A ring of 24 squares around 1/2 of a flux quantum

· · · A · · ·
· · B C D E ·
· F G H I J K
L M ○ ○ N O ·
P Q R ○ S · ·
T U V W X · ·

A flux f = 1/2 threads the hole ○, and the lettered unit squares are field-free, with Neumann walls. Bound the lowest eigenvalue λ₁ of the continuum magnetic Laplacian.

Bounds, including those on the difference between two levels, are rounded outwards (lower ones down, upper ones up). Gaps and that difference come from the printed bounds.

For an upper bound, let ψ have constant modulus, and let its phase change only across the strips from the hole to the outside: S and W of length 1; BG, LM, NO and RV of length 2; ACH and PQR of length 3. They cross at right angles in R, and add like resistors, to Σ1/length = 14/3, so λ₁ ≤ π²/(24×14/3) ≤ 0.0882.

From below, split ψ into its means on the squares and a remainder, which costs at least π². That gives 1/λ₁ ≤ 1/a + 1/π², where a is the lowest level of the squares' graph Laplacian, with the phase π on VW. Less 0.033, that matrix has these Gaussian pivots:

square | neighbours | diagonal | pivot
A | C | 0.967 | 0.967
B | C G | 1.967 | 1.967
C | A B D H | 3.967 | 2.424
D | C E I | 2.967 | 2.555
E | D J | 1.967 | 1.576
F | G M | 1.967 | 1.967
G | B F H | 2.967 | 1.822
H | C G I | 2.967 | 1.611
I | D H J N | 3.967 | 2.468
J | E I K O | 3.967 | 2.569
K | J | 0.967 | 0.578
L | M P | 1.967 | 1.967
M | F L Q | 2.967 | 1.666
N | I O S | 2.967 | 2.340
O | J N | 1.967 | 0.495
P | L Q T | 2.967 | 2.290
Q | M P R U | 3.967 | 2.538
R | Q V | 1.967 | 1.573
S | N X | 1.967 | 0.791
T | P U | 1.967 | 1.339
U | Q T V | 2.967 | 1.159
V | R U W | 2.967 | 0.563
W | V X | 1.967 | 0.190
X | S W | 1.967 | 0.012

All 24 are positive, so a > 0.033 and λ₁ ≥ 0.0328. On Crouzeix–Raviart triangles of diameter h:

h | edges | Liu's bound | linear Ritz | gap/Ritz | time
1 | 161 | 0.0366 | 0.0465 | 21% | 10 ms
1/2 | 610 | 0.0389 | 0.0428 | 9.1% | 30 ms
1/4 | 2372 | 0.0399 | 0.0415 | 3.9% | 50 ms
1/8 | 9352 | 0.04040 | 0.04101 | 1.5% | 0.3 s

Given Liu's bound on a higher level, Lehmann–Goerisch with quartic elements encloses two.

f | graph bound | given | λ₁ | λ₂ | strips' bound
1/12 | 0.00118 | λ₃ ≥ 0.351 | 0.001476 to 0.001477 | 0.1351 to 0.1353 | π²/4032 ≤ 0.00245
1/6 | 0.00471 | λ₃ ≥ 0.367 | 0.005865 to 0.005867 | 0.1235 to 0.1237 | π²/1008 ≤ 0.00980
1/4 | 0.0104 | λ₃ ≥ 0.389 | 0.01302 to 0.01304 | 0.1077 to 0.1078 | π²/448 ≤ 0.0221
1/3 | 0.0181 | λ₃ ≥ 0.415 | 0.02263 to 0.02264 | 0.09037 to 0.09038 | π²/252 ≤ 0.0392
5/12 | 0.0271 | λ₃ ≥ 0.44 | 0.03366 to 0.03368 | 0.07416 to 0.07417 | 25π²/4032 ≤ 0.0612
1/2 | 0.0328 | λ₃ ≥ 0.455 | 0.04069 to 0.04070 | 0.06532 to 0.06533 | π²/112 ≤ 0.0882

At f = 1/2 they avoid crossing by 0.0246 to 0.0247, and the lower quartic state has these probabilities, in percent and uncertified:

  ·   ·   · 7.2   ·   ·   ·
  ·   · 6.5 6.8 6.7 6.7   ·
  · 4.9 5.9 6.3 6.0 6.2 6.5
3.3 3.5   ○   ○ 4.3 5.2   ·
2.8 2.3 1.5   ○ 1.8   ·   ·
2.4 1.8 0.9 0.1 0.4   ·   ·